# Turning a rounded numerical certificate into a proof: 4 electrons in 3 orbitals of the singlet C#C[SiH] with its C1–C2–Si angle at 95°

The singlet C₂H₂Si (SMILES C#C[SiH], with its heavy atoms numbered from the left), with its C1–C2–Si angle set to 95°. Bond lengths in Å: C1–C2 1.21; C2–Si 1.86. We keep 4 electrons in 3 localized RHF/6-31G* orbitals, and freeze the other 24. Filled in the mean field: 1 = σ(C1–C2–Si), 2 = sp(Si). Empty: 3 = π*(C1–C2).

H = Σ h_pq E_pq + ½ Σ (pq|rs) (E_pq E_rs − δ_qr E_ps), where E_pq = a†_p↑ a_q↑ + a†_p↓ a_q↓. It is defined by these rounded integrals, in units of 5 millihartree, with h_pq = h_qp and (pq|rs) = (qp|rs) = (rs|pq). Any others are zero.
h11 = −322, h22 = −276, h33 = −193, h12 = −25, h13 = 7
(11|11) = 101, (11|22) = 53, (11|33) = 93, (22|22) = 90, (22|33) = 42, (33|33) = 104
(12|12) = 2, (13|13) = 22
(11|12) = 3, (11|13) = −4, (11|23) = 1, (22|12) = 1, (22|13) = −1, (22|23) = −1, (33|12) = 1, (33|13) = 3, (33|23) = 1
(13|23) = −1

Proved bounds are rounded outwards, and the gaps between them come from the printed numbers. Means, estimates and other approximate numbers below are rounded one at a time, so a list of them can miss its exact total in the last digit, and one that shows as zero may just be small.

Let E be the lowest energy of 4 electrons with total spin 0. A numerical solver can find a sum of squares that nearly equals H − L, but its output is inexact, so it proves nothing as it stands. The aim is to repair it while giving up as little of L as possible. We keep very few digits here, so that the cost of each step shows.

## A trial state

H is small enough to diagonalize numerically, so we use the ground state and its energy to choose a short trial state, allowing up to nine configurations and 30 determinants in all. For an upper bound, mix these configurations, where |↑↓2⟩ means a†_1↑ a†_2↓ a†_3↑ a†_3↓ acting on the vacuum, and so on:
φ1 = |220⟩
φ2 = |022⟩
φ3 = |↑↓2⟩ − |↓↑2⟩
The determinant |220⟩ has the energy −2·322 − 2·276 + 101 + 90 + 4·53 − 2·2 = −797. By the Slater–Condon rules, the lower triangle of ⟨φi|H + 797|φj⟩ is
φ1: 0
φ2: 22, 221
φ3: 2, −42, 440
Take ψ = 50 φ1 − 5 φ2 − φ3. Then ⟨ψ|H + 797|ψ⟩ = −5655 and ⟨ψ|ψ⟩ = 2527, so E ≤ −797 − 5655/2527 ≤ −799.23.

## The solver's answer

Let e_pqrs = E_pq E_rs − δ_qr E_ps, n_p = E_pp and T_pq = E_pq + E_qp, with numbers in place of subscripts, as in e1123, let N count the electrons, and let S² be the square of their total spin. P_pp = a_p↓ a_p↑ and P_pq = a_q↓ a_p↑ + a_p↓ a_q↑ remove singlet pairs. R_pq = (√2 a_q↑ a_p↑, a_q↓ a_p↑ + a_q↑ a_p↓, √2 a_q↓ a_p↓) removes a triplet pair. S_pq = ½ a_p† σ a_q, with σ the Pauli matrices, is a spin vector. Products of vectors are summed over their components. We give the solver a small penalty, refined over three runs, that favours using fewer operators. Here we let the solver use only one-electron operators and the adjoints of the P and R. The solver says that H − L ≈ Σ G_XY X†Y + Z, with L = −799.28, where
Z = (N − 4)(−176.2 + 44.6 n1 + 35.2 n2 + 46.5 n3 + 8.2 T12 − 0.3 T13 − 0.4 T23) + 13.6 S²
vanishes on the states in question. G should be positive semidefinite, which would make the first part a sum of squares. It has these blocks, shown by their lower triangles.

Block 1:
P11†: 0.7
P22†: 2.2, 7.6
P33†: 0.1, 0.5, 0
P12†: −2.8, −9.7, −0.6, 12.4
P13†: 0, −0.1, 0, 0.2, 0
P23†: 0, 0.1, 0, −0.1, 0, 0

Block 2:
R12†: 0
R13†: 0.2, 9.6
R23†: 0.1, 2.3, 0.6

Block 3:
n1: 16.2
E12: −4, 1.1
E13: 0.6, 0.6, 60.9
E21: 1.6, −0.1, 0.2, 2.1
n2: −16.2, 4, −0.6, −1.6, 16.2
E23: 0.6, 0, 4.8, 0, −0.4, 14.9
E31: 0, 0.1, 6.1, 0, 0, 0.3, 0.6
E32: 0.3, −0.1, −0.9, 0, −0.3, −0.1, −0.1, 0
n3: 16, −4, 0.7, 1.2, −16, 0.4, 0.1, 0.3, 15.9

Block 4:
S11: 0.6
S12: −0.1, 0
S13: 6.4, −0.7, 65.7
S21: 0, 0, 0.3, 0
S22: 0, 0, −0.5, 0, 0
S23: 1.3, −0.1, 13.6, 0.1, −0.1, 2.8
S31: −0.6, 0.1, −6.5, 0, 0, −1.3, 0.6
S32: 0.1, 0, 1, 0, 0, 0.2, −0.1, 0
S33: −0.4, 0, −3.8, 0, 0, −0.8, 0.4, −0.1, 0.2

## What is wrong with it

First, the identity isn't exact. To find the error ε = H − L − Z − Σ G X†Y, put everything in normal order, using
P_pr†P_qs = e_pqrs + e_psrq, halved for each P with two equal indices
R_pr†R_qs = e_pqrs − e_psrq
E_qp†E_rs = e_pqrs + δ_qr E_ps
S_qp†S_rs = ¾ δ_qr E_ps − ¼ e_pqrs − ½ e_psrq
The adjoints of P and R give the same two-electron terms, along with one-electron terms and constants from their commutators. An operator and its adjoint have the same mean in a real state, so we count them together. For example, here are a few coefficients in H, less those in Z and in each block that has them:
e1112: 6 − 16.4 + 5.6 + 4.8 − 0.15 = −0.15
e1123: 2 + 0.8 − 0.4 − 0.4 − 1.8 = 0.2
e1133: 93 − 84.3 − 9.6 − 32 + 32.95 = 0.05
e1322: −2 + 0.6 + 0.2 + 0.2 + 1.2 − 0.15 = 0.05
e2233: 42 − 74.9 − 0.6 + 32 + 1.4 = −0.1
Altogether,
ε = 0.18 − 0.1 E11 − 0.3 E12 − 0.35 E13 + 0.1 E22 − 0.25 E23 − 0.125 E33 − 0.15 e1112 + 0.1 e1113 + 0.2 e1123 + 0.05 e1133 + 0.2 e1222 − 0.25 e1223 − 0.15 e1231 + 0.05 e1232 + 0.1 e1233 − 0.05 e1313 + 0.05 e1322 − 0.05 e1323 − 0.125 e1331 − 0.05 e1332 − 0.1 e1333 − 0.15 e2223 − 0.1 e2233 + 0.05 e2333 − 0.05 e3333

Second, an optimal G has eigenvalues at zero, and rounding pushes some of them below it. The blocks' lowest eigenvalues, rounded down and checked exactly, are −0.061, −0.036, −0.075 and −0.142.

## The crudest repair

The mean of each E is at most 2 in size, and that of each e at most 4. Adding up the sizes of the coefficients gives ε ≥ 0.18 − 2·1.225 − 4·2.025 = −10.37. A block whose lowest eigenvalue is −η is at least −η Σ X†X, and each X†X is at most its largest eigenvalue:
block 1: Σ X†X ≤ 1 + 1 + 1 + 2 + 2 + 2 = 9
block 2: Σ X†X ≤ 6 + 6 + 6 = 18
block 3: Σ X†X ≤ 4 + 2 + 2 + 2 + 4 + 2 + 2 + 2 + 4 = 24
block 4: Σ X†X ≤ 0.75 + 1.5 + 1.5 + 1.5 + 0.75 + 1.5 + 1.5 + 1.5 + 0.75 = 11.25
So E ≥ −799.28 − 10.37 − 9·0.061 − 18·0.036 − 24·0.075 − 11.25·0.142 = −814.2445.

## Using the number of pairs

That allows every term of ε to be as bad as the limits of 2 and 4 permit, all at once, although its mean in ψ is only about 0.18. A better way is to treat ε like a Hamiltonian. For a fixed number of particles it is a constant plus a sum over pairs, with its one-particle part shared among each particle's partners. So it is at least that constant, plus the number of singlet pairs times the lowest singlet eigenvalue of that two-particle matrix, and the same for triplets. Here the electrons form 3 singlet and 3 triplet pairs, and the 2 holes 1 and 0. With the eigenvalues rounded down,
by electrons, ε ≥ 0.18 − 3·0.373 − 3·0.192 = −1.515
by holes, ε ≥ −0.12 − 0.308 = −0.428

The same method applies to the sum of the terms −η Σ X†X, whose mean in ψ is about −1.39. By electrons, it is at least −1.197 − 3·0.156 + 3·0.052 = −1.509. By holes, it is at least −0.9 − 0.548 = −1.448. So E ≥ −799.28 − 0.428 − 1.448 = −801.156.

## Letting the pair blocks absorb the errors

An error only matters in the directions where G is nearly zero. Elsewhere G can absorb it for nothing. The blocks of P and R are themselves a two-particle matrix for electrons, and those of their adjoints are one for holes. So add ε, and the terms −η Σ X†X of all the other blocks, to one of these before taking its lowest eigenvalues.
With blocks 1 and 2, by holes, the sum is at least −1.02 − 0.718 = −1.738.
So E ≥ −799.28 − 1.738 = −801.018.

## Raising only the cheap diagonal entries

Adding η to every diagonal entry of a block costs η times the mean of Σ X†X. It may be cheaper to raise only the entries that its negative directions need, and among those to prefer an X†X with a small mean in ψ.
In block 3 the means are about 3.96, 0.02, 0.02, 0.00, 4.00, 0.00, 1.98, 1.98 and 0.04. Adding 0.01 for E12, 0.01 for n2, 0.06 for E31, 0.03 for E32 and 0.24 for n3 makes it positive.
In block 4 the means are about 0.00, 0.01, 0.02, 0.00, 0.00, 0.00, 1.48, 1.48 and 0.00. Adding 0.29 for S11, 0.09 for S12, 0.09 for S21, 0.22 for S22, 0.15 for S23, 0.11 for S31, 0.03 for S32 and 0.28 for S33 makes it positive.
With these in place of the terms in η, the sum by holes is at least −1.12 − 0.434 = −1.554. So E ≥ −799.28 − 1.554 = −800.834.

## Writing out the squares instead

Another way to make a block positive is to write it as explicit squares. Complete the square on its largest diagonal entry, round the coefficients, and repeat until only rounding errors are left. Squares are positive however they are rounded, and what is left of the block joins ε.
block 3: 60.9|E13 + 0.01 n1 + 0.01 E12 − 0.01 n2 + 0.08 E23 + 0.1 E31 − 0.01 E32 + 0.01 n3|² + 16.2|n1 − 0.25 E12 + 0.1 E21 − n2 + 0.03 E23 + 0.02 E32 + 0.99 n3|² + 14.5|E23 + 0.01 E12 + 0.01 n2 − 0.01 E31 − 0.01 n3|² + 1.94|E21 + 0.16 E12 + 0.01 n2 − 0.02 E32 − 0.21 n3|²
block 4: 65.7|S13 + 0.1 S11 − 0.01 S12 − 0.01 S22 + 0.21 S23 − 0.1 S31 + 0.02 S32 − 0.06 S33|²
With no terms in η, the sum by holes is then at least −0.36524 − 1.028 = −1.39324. So E ≥ −799.28 − 1.39324 = −800.67324.

## What each repair costs

| repair | loss from L, in millihartree |
| --- | --- |
| adding up the sizes | 74.8 |
| counting pairs | 9.38 |
| absorbing the errors | 8.69 |
| raising only the cheap entries | 7.77 |
| writing out the squares | 6.97 |

## Result

So, rounding outwards, −800.68 ≤ E ≤ −799.23 is proved for this Hamiltonian. The window is 1.45 wide (about 7.2 millihartree). Diagonalizing in floating point gives E ≈ −799.28, which isn't part of the proof.

# The same method for one C–C π bond and one lone pair of the singlet C#C[SiH] with its C1–C2–Si angle at 180°

The singlet C₂H₂Si (SMILES C#C[SiH], with its heavy atoms numbered from the left), with its C1–C2–Si angle set to 180°. Bond lengths in Å: C1–C2 1.21. We keep 4 electrons in 3 localized RHF/6-31G* orbitals, and freeze the other 24. Filled in the mean field: 1 = π(C1–C2), 2 = sp(Si). Empty: 3 = π*(C1–C2).

H = Σ h_pq E_pq + ½ Σ (pq|rs) (E_pq E_rs − δ_qr E_ps), where E_pq = a†_p↑ a_q↑ + a†_p↓ a_q↓. It is defined by these rounded integrals, in units of 5 millihartree, with h_pq = h_qp and (pq|rs) = (qp|rs) = (rs|pq). Any others are zero.
h11 = −248, h22 = −242, h33 = −177, h12 = 5, h13 = 12, h23 = −2
(11|11) = 96, (11|22) = 36, (11|33) = 97, (22|22) = 89, (22|33) = 38, (33|33) = 103
(13|13) = 27, (23|23) = 1
(11|13) = 1, (11|23) = 4, (22|13) = −7, (22|23) = −5, (33|13) = −2, (33|23) = 5
(12|13) = 2

Let E be the lowest energy of 4 electrons with total spin 0.

## A trial state

H is small enough to diagonalize numerically, so we use the ground state and its energy to choose a short trial state, allowing up to nine configurations and 30 determinants in all. For an upper bound, mix these configurations, where |220⟩ means a†_1↑ a†_1↓ a†_2↑ a†_2↓ acting on the vacuum, and so on:
φ1 = |220⟩
φ2 = |022⟩
The determinant |220⟩ has the energy −2·248 − 2·242 + 96 + 89 + 4·36 = −651. By the Slater–Condon rules, the lower triangle of ⟨φi|H + 651|φj⟩ is
φ1: 0
φ2: 27, 155
Take ψ = 50 φ1 − 8 φ2. Then ⟨ψ|H + 651|ψ⟩ = −11680 and ⟨ψ|ψ⟩ = 2564, so E ≤ −651 − 11680/2564 ≤ −655.55.

## The solver's answer

Here we let the solver use only one-electron operators and the adjoints of the P and R. The solver says that H − L ≈ Σ G_XY X†Y + Z, with L = −655.6, where
Z = (N − 4)(−155 + 44.9 n1 + 28.8 n2 + 48.2 n3 − 0.4 T12 − 3.7 T13 − 0.5 T23) + 15.5 S²
vanishes on the states in question. G should be positive semidefinite, which would make the first part a sum of squares. It has these blocks, shown by their lower triangles.

Block 1:
P11†: 0.2
P22†: 2.3, 24.7
P33†: 0.1, 0.7, 0
P12†: 0, 0.2, 0, 0
P13†: 0, −0.4, 0, 0, 0
P23†: 0, 0.3, 0, 0, 0, 0

Block 2:
R12†: 0.5
R13†: −0.7, 0.9
R23†: 0.5, −0.6, 0.4

Block 3:
n1: 14.9
E12: 1.1, 0.1
E13: 2.1, −0.2, 51.4
E21: −1.3, −1.1, 6.6, 16.1
n2: −14.9, −1.1, −2.3, 1.2, 15
E23: 4.8, 0.3, −0.9, −0.3, −4.9, 17.7
E31: 0.4, 0, 8.7, 1.2, −0.4, −0.1, 1.5
E32: −0.1, 0, 0.2, 0, 0.1, 0.1, 0, 0
n3: 15, 1, 2.6, −0.8, −15.1, 5, 0.4, −0.1, 15.1

Block 4:
S11: 0.4
S12: 0, 0
S13: −3.7, 0.2, 37.5
S21: −0.7, 0, 6.2, 1.1
S22: 0, 0, 0.1, 0, 0
S23: −0.3, 0, −1.6, 0.2, −0.1, 3
S31: 0.6, 0, −6.3, −1, 0, 0.3, 1.1
S32: 0, 0, −0.1, 0, 0, 0, 0, 0
S33: −0.1, 0, 2, 0.2, 0, −0.8, −0.3, 0, 0.3

## What is wrong with it

First, the identity isn't exact.
For example, here are a few coefficients in H, less those in Z and in each block that has them:
e1111: 48 − 33.275 − 0.1 − 14.9 + 0.3 = 0.025
e1122: 36 − 65.95 − 0.5 + 29.8 + 0.55 = −0.1
e1123: 8 + 1 + 1.4 − 9.4 − 0.95 = 0.05
e1331: 27 + 15.5 + 0.9 − 52.9 + 9.55 = 0.05
e2223: −10 + 1 − 0.6 + 9.6 − 0.15 = −0.15
Altogether,
ε = −0.1 + 0.025 E11 − 0.2 E12 + 0.1 E13 + 0.075 E22 − 0.35 E23 + 0.075 E33 + 0.025 e1111 + 0.15 e1112 − 0.25 e1113 − 0.1 e1122 + 0.05 e1123 − 0.1 e1212 + 0.1 e1213 + 0.075 e1221 + 0.2 e1222 − 0.2 e1223 − 0.1 e1231 + 0.2 e1232 + 0.1 e1233 + 0.05 e1313 + 0.05 e1322 + 0.1 e1323 + 0.05 e1331 − 0.05 e1333 − 0.025 e2222 − 0.15 e2223 + 0.05 e2233 + 0.1 e2323 − 0.05 e2332 + 0.05 e3333

Second, an optimal G has eigenvalues at zero, and rounding pushes some of them below it. The blocks' lowest eigenvalues, rounded down and checked exactly, are −0.069, −0.058, −0.12 and −0.082.

## The crudest repair

Adding up the sizes of the coefficients gives ε ≥ −0.1 − 2·0.825 − 4·2.375 = −11.25. A block whose lowest eigenvalue is −η is at least −η Σ X†X, and each X†X is at most its largest eigenvalue:
block 1: Σ X†X ≤ 1 + 1 + 1 + 2 + 2 + 2 = 9
block 2: Σ X†X ≤ 6 + 6 + 6 = 18
block 3: Σ X†X ≤ 4 + 2 + 2 + 2 + 4 + 2 + 2 + 2 + 4 = 24
block 4: Σ X†X ≤ 0.75 + 1.5 + 1.5 + 1.5 + 0.75 + 1.5 + 1.5 + 1.5 + 0.75 = 11.25
So E ≥ −655.6 − 11.25 − 9·0.069 − 18·0.058 − 24·0.12 − 11.25·0.082 = −672.3175.

## Using the number of pairs

That allows every term of ε to be as bad as the limits of 2 and 4 permit, all at once, although its mean in ψ is only about −0.44. A better way is to treat ε like a Hamiltonian. Here the electrons form 3 singlet and 3 triplet pairs, and the 2 holes 1 and 0. With the eigenvalues rounded down,
by electrons, ε ≥ −0.1 − 3·0.239 − 3·0.202 = −1.423
by holes, ε ≥ −0.593

The same method applies to the sum of the terms −η Σ X†X, whose mean in ψ is about −1.76. By electrons, it is at least −1.665 − 3·0.248 + 3·0.172 = −1.893. By holes, it is at least −1.44 − 0.384 = −1.824. So E ≥ −655.6 − 0.593 − 1.824 = −658.017.

## Letting the pair blocks absorb the errors

The blocks of P and R are themselves a two-particle matrix for electrons, and those of their adjoints are one for holes. So add ε, and the terms −η Σ X†X of all the other blocks, to one of these before taking its lowest eigenvalues.
With blocks 1 and 2, by holes, the sum is at least −1.44 − 0.843 = −2.283.
So E ≥ −655.6 − 2.283 = −657.883.

## Raising only the cheap diagonal entries

In block 3 the means are about 3.90, 0.05, 0.05, 0.00, 4.00, 0.00, 1.95, 1.95 and 0.10. Adding 0.12 for E12, 0.05 for E31, 0.04 for E32 and 0.22 for n3 makes it positive.
In block 4 the means are about 0.00, 0.04, 0.04, 0.00, 0.00, 0.00, 1.46, 1.46 and 0.00. Adding 0.12 for S11, 0.16 for S12, 0.22 for S21, 0.09 for S22, 0.03 for S31, 0.03 for S32 and 0.18 for S33 makes it positive.
With these in place of the terms in η, the sum by holes is at least −0.88 − 0.311 = −1.191. So E ≥ −655.6 − 1.191 = −656.791.

## Writing out the squares instead

block 3: 51.4|E13 + 0.04 n1 + 0.13 E21 − 0.04 n2 − 0.02 E23 + 0.17 E31 + 0.05 n3|² + 17.7|E23 + 0.27 n1 + 0.02 E12 − 0.01 E21 − 0.28 n2 + 0.01 E32 + 0.29 n3|² + 15.2|E21 − 0.1 n1 − 0.07 E12 + 0.09 n2 − 0.07 n3|² + 13.4|n1 + n3 + 0.06 E12 − n2 − 0.01 E32|²
block 4: 37.5|S13 − 0.1 S11 + 0.01 S12 + 0.17 S21 − 0.04 S23 − 0.17 S31 + 0.05 S33|² + 2.94|S23 − 0.15 S11 + 0.01 S12 + 0.15 S21 − 0.03 S22 + 0.02 S31 − 0.25 S33|²
With no terms in η, the sum by holes is then at least −0.05384 − 0.886 = −0.93984. So E ≥ −655.6 − 0.93984 = −656.53984.

## What each repair costs

| repair | loss from L, in millihartree |
| --- | --- |
| adding up the sizes | 83.6 |
| counting pairs | 12.1 |
| absorbing the errors | 11.4 |
| raising only the cheap entries | 5.96 |
| writing out the squares | 4.70 |

## Result

So, rounding outwards, −656.54 ≤ E ≤ −655.55 is proved for this Hamiltonian. The window is 0.99 wide (about 5.0 millihartree). Diagonalizing in floating point gives E ≈ −655.59, which isn't part of the proof.

# The same method for one C–H σ bond and one C–Se π bond of selenoformaldehyde with its C–H4 bond stretched to 2.05 Å

Selenoformaldehyde (CH₂Se, SMILES C=[Se]), with its C–H4 bond stretched from 1.08 to 2.05 Å. Bond lengths in Å: C–Se 1.74. We keep 4 electrons in 4 localized RHF/def2-SVP orbitals, and freeze the other 38. Filled in the mean field: 1 = σ(C–H4), 2 = π(C–Se). Empty: 3 = π*(C–Se), 4 = σ*(C–H4). Only the repulsion integrals that round to at least 20 millihartree in size are kept, and the mean field of the others is included in h.

H = Σ h_pq E_pq + ½ Σ (pq|rs) (E_pq E_rs − δ_qr E_ps), where E_pq = a†_p↑ a_q↑ + a†_p↓ a_q↓. It is defined by these rounded integrals, in units of 10 millihartree, with h_pq = h_qp and (pq|rs) = (qp|rs) = (rs|pq). Any others are zero.
h11 = −141, h22 = −131, h33 = −122, h44 = −121, h14 = −15, h23 = −17
(11|11) = 45, (11|22) = 26, (11|33) = 32, (11|44) = 45, (22|22) = 38, (22|33) = 38, (22|44) = 28, (33|33) = 44, (33|44) = 34, (44|44) = 47
(14|14) = 16, (23|23) = 11, (34|34) = 2
(11|23) = 8, (22|14) = 8, (33|14) = 11, (33|23) = 7, (44|23) = 9
(14|23) = 5

Let E be the lowest energy of 4 electrons with total spin 0.

## A trial state

H is small enough to diagonalize numerically, so we use the ground state and its energy to choose a short trial state, allowing up to nine configurations and 30 determinants in all. For an upper bound, mix these configurations, where |2↑↓0⟩ means a†_1↑ a†_1↓ a†_2↑ a†_3↓ acting on the vacuum, and so on:
φ1 = |2200⟩
φ2 = |0202⟩
φ3 = |2020⟩
φ4 = |0022⟩
φ5 = |↑↑↓↓⟩ − |↑↓↑↓⟩ − |↓↑↓↑⟩ + |↓↓↑↑⟩
φ6 = |2↑↓0⟩ − |2↓↑0⟩
φ7 = |↑20↓⟩ − |↓20↑⟩
φ8 = |↑02↓⟩ − |↓02↑⟩
The determinant |2200⟩ has the energy −2·141 − 2·131 + 45 + 38 + 4·26 = −357. By the Slater–Condon rules, the lower triangle of ⟨φi|H + 357|φj⟩ is
φ1: 0
φ2: 16, 50
φ3: 11, 0, 48
φ4: 0, 11, 16, 94
φ5: 20, 20, 20, 20, 284
φ6: −2, 0, 12, 0, 16, 64
φ7: 2, 2, 0, 0, 0, 20, 80
φ8: 0, 0, 14, 14, 28, 20, 22, 172
Take ψ = 100 φ1 − 27 φ2 − 22 φ3 + 7 φ4 − 4 φ5 + 7 φ6 − 3 φ7 + φ8. Then ⟨ψ|H + 357|ψ⟩ = −89910 and ⟨ψ|ψ⟩ = 11444, so E ≤ −357 − 89910/11444 ≤ −364.85.

## The solver's answer

Here we let the solver use only one-electron operators and the P and R. The solver says that H − L ≈ Σ G_XY X†Y + Z, with L = −365.24, where
Z = (N − 4)(−91.3 + 18.6 n1 + 15.4 n2 + 20.6 n3 + 21.5 n4 + 3.7 T14 + 4.6 T23) − 1.6 S²
vanishes on the states in question. G should be positive semidefinite, which would make the first part a sum of squares. It has these blocks, shown by their lower triangles.

Block 1:
P11: 0.3
P22: 0, 0.2
P33: 0, 0.8, 4.2
P44: 0.9, 0, 0.7, 3.3
P14: 0, 0, −0.1, 0, 0.3
P23: 0, 0.1, 0.8, 0.1, −0.2, 0.4

Block 2:
R14: 1.7

Block 3:
n1: 3.5
E14: −3.4, 18.7
n2: −3.8, 3.6, 4.3
E23: 3, 4.3, −4.1, 14
E32: 0.4, 2.5, −0.6, 3.6, 1
n3: −3.6, 5.9, 3.9, −1.6, 0.1, 4
E41: −0.7, 5.6, 0.6, 2.5, 1, 1.5, 1.8
n4: 4, −4.8, −4.4, 3.9, 0.5, −4.2, −1, 4.7

Block 4:
E12: 0.1
E34: 0.1, 0.2
E43: 0.2, 0.3, 0.6

Block 5:
S11: 1.2
S14: −0.9, 8.6
S22: 1.5, 0, 2.6
S23: 0, 0.2, 0, 10
S32: 0, 0, −0.1, −2, 0.4
S33: 1.6, 0.1, 3.3, −5.1, 0.9, 7.8
S41: 0.3, −2.6, 0, 0, 0, −0.1, 0.8
S44: 2.2, −4.3, 1.6, −0.2, 0.1, 0.1, 1.4, 7.3

Block 6:
S21: 0.6
S24: −0.1, 0
S31: 0.1, 0, 0
S34: 0.6, −0.1, 0.1, 0.6
S43: −0.4, 0.1, 0, −0.4, 0.3

## What is wrong with it

First, the identity isn't exact.
For example, here are a few coefficients in H, less those in Z and in each block that has them:
e1144: 45 − 40.9 − 0.3 − 1.7 − 8 + 5.8 = −0.1
e1441: 16 − 1.6 − 0.3 + 1.7 − 20.5 + 4.55 = −0.15
e2222: 19 − 16.6 − 0.1 − 4.3 + 1.95 = −0.05
e3443: 2 − 1.6 − 0.8 + 0.1 + 0.225 = −0.075
e4444: 23.5 − 22.7 − 1.65 − 4.7 + 5.475 = −0.075
Altogether,
ε = 0.04 + 0.05 E11 + 0.25 E14 + 0.05 E22 + 0.25 E23 + 0.125 E33 + 0.025 E44 − 0.05 e1111 − 0.1 e1114 − 0.15 e1122 + 0.1 e1123 − 0.1 e1144 − 0.05 e1221 − 0.05 e1224 + 0.05 e1231 + 0.1 e1234 + 0.05 e1334 + 0.2 e1343 + 0.1 e1422 + 0.1 e1432 − 0.1 e1433 − 0.15 e1441 − 0.15 e1444 − 0.05 e2222 − 0.15 e2223 − 0.15 e2233 − 0.1 e2244 − 0.1 e2332 − 0.1 e2333 − 0.15 e2344 − 0.05 e2434 − 0.15 e2443 − 0.05 e3333 + 0.1 e3434 − 0.075 e3443 − 0.075 e4444

Second, an optimal G has eigenvalues at zero, and rounding pushes some of them below it. The blocks' lowest eigenvalues, rounded down and checked exactly, are −0.004, 1.7, −0.1, 0.028, −0.031 and −0.058.

## The crudest repair

Adding up the sizes of the coefficients gives ε ≥ 0.04 − 2·0.75 − 4·2.9 = −13.06. A block whose lowest eigenvalue is −η is at least −η Σ X†X, and each X†X is at most its largest eigenvalue:
block 1: Σ X†X ≤ 1 + 1 + 1 + 1 + 2 + 2 = 8
block 3: Σ X†X ≤ 4 + 2 + 4 + 2 + 2 + 4 + 2 + 4 = 24
block 5: Σ X†X ≤ 0.75 + 1.5 + 0.75 + 1.5 + 1.5 + 0.75 + 1.5 + 0.75 = 9
block 6: Σ X†X ≤ 1.5 + 1.5 + 1.5 + 1.5 + 1.5 = 7.5
So E ≥ −365.24 − 13.06 − 8·0.004 − 24·0.1 − 9·0.031 − 7.5·0.058 = −381.446.

## Using the number of pairs

That allows every term of ε to be as bad as the limits of 2 and 4 permit, all at once, although its mean in ψ is only about −0.42. A better way is to treat ε like a Hamiltonian. Here the electrons form 3 singlet and 3 triplet pairs, and the 4 holes 3 and 3. With the eigenvalues rounded down,
by electrons, ε ≥ 0.04 − 3·0.338 − 3·0.198 = −1.568
by holes, ε ≥ −1.16 − 3·0.256 + 3·0.094 = −1.646

The same method applies to the sum of the terms −η Σ X†X, whose mean in ψ is about −1.39. By electrons, it is at least −3·0.384 − 3·0.194 = −1.734. By holes, it is at least −1.632 − 3·0.112 + 3·0.078 = −1.734. So E ≥ −365.24 − 1.568 − 1.734 = −368.542.

## Letting the pair blocks absorb the errors

The blocks of P and R are themselves a two-particle matrix for electrons, and those of their adjoints are one for holes. So add ε, and the terms −η Σ X†X of all the other blocks, to one of these before taking its lowest eigenvalues.
With blocks 1 and 2, by electrons, the sum is at least 0.04 − 3·0.492 − 3·0.378 = −2.57.
So E ≥ −365.24 − 2.57 = −367.81.

## Raising only the cheap diagonal entries

In block 3 the means are about 3.71, 0.15, 3.77, 0.12, 1.91, 0.20, 1.86 and 0.28. Adding 0.13 for E14, 0.08 for E32, 0.21 for n3, 0.02 for E41 and 0.06 for n4 makes it positive.
In block 5 the means are about 0.01, 0.10, 0.01, 0.07, 1.41, 0.01, 1.39 and 0.01. Adding 0.12 for S22 and 0.03 for S32 makes it positive.
In block 6 the means are about 0.07, 0.01, 1.32, 0.10 and 0.07. Adding 0.03 for S24, 0.05 for S31 and 0.12 for S43 makes it positive.
With these in place of the terms in η, the sum by electrons is at least 0.04 − 3·0.346 − 3·0.306 = −1.916. So E ≥ −365.24 − 1.916 = −367.156.

## Writing out the squares instead

block 3: 18.7|E14 − 0.18 n1 + 0.19 n2 + 0.23 E23 + 0.13 E32 + 0.32 n3 + 0.3 E41 − 0.26 n4|² + 13|E23 + 0.29 n1 − 0.38 n2 + 0.23 E32 − 0.23 n3 + 0.09 E41 + 0.39 n4|² + 1.8|n1 − 0.96 n2 − 0.02 E32 − 0.92 n3 − 0.02 E41 + 0.92 n4|²
block 5: 10|S23 + 0.02 S14 − 0.2 S32 − 0.51 S33 − 0.02 S44|² + 8.6|S14 − 0.1 S11 + 0.02 S33 − 0.3 S41 − 0.5 S44|² + 5.2|S33 + 0.31 S11 + 0.64 S22 − 0.02 S32 − 0.01 S41 + 0.02 S44|² + 5.14|S44 + 0.34 S11 + 0.3 S22 + 0.01 S32 + 0.02 S41|²
block 6: 0.6|S21 + S34 − 0.17 S24 + 0.17 S31 − 0.67 S43|²
With no terms in η, the sum by electrons is then at least 0.04 − 3·0.243 − 3·0.231 = −1.382. So E ≥ −365.24 − 1.382 = −366.622.

## What each repair costs

| repair | loss from L, in millihartree |
| --- | --- |
| adding up the sizes | 162 |
| counting pairs | 33.0 |
| absorbing the errors | 25.7 |
| raising only the cheap entries | 19.2 |
| writing out the squares | 13.8 |

## Result

So, rounding outwards, −366.63 ≤ E ≤ −364.85 is proved for this Hamiltonian. The window is 1.78 wide (about 18 millihartree). Diagonalizing in floating point gives E ≈ −364.89, which isn't part of the proof.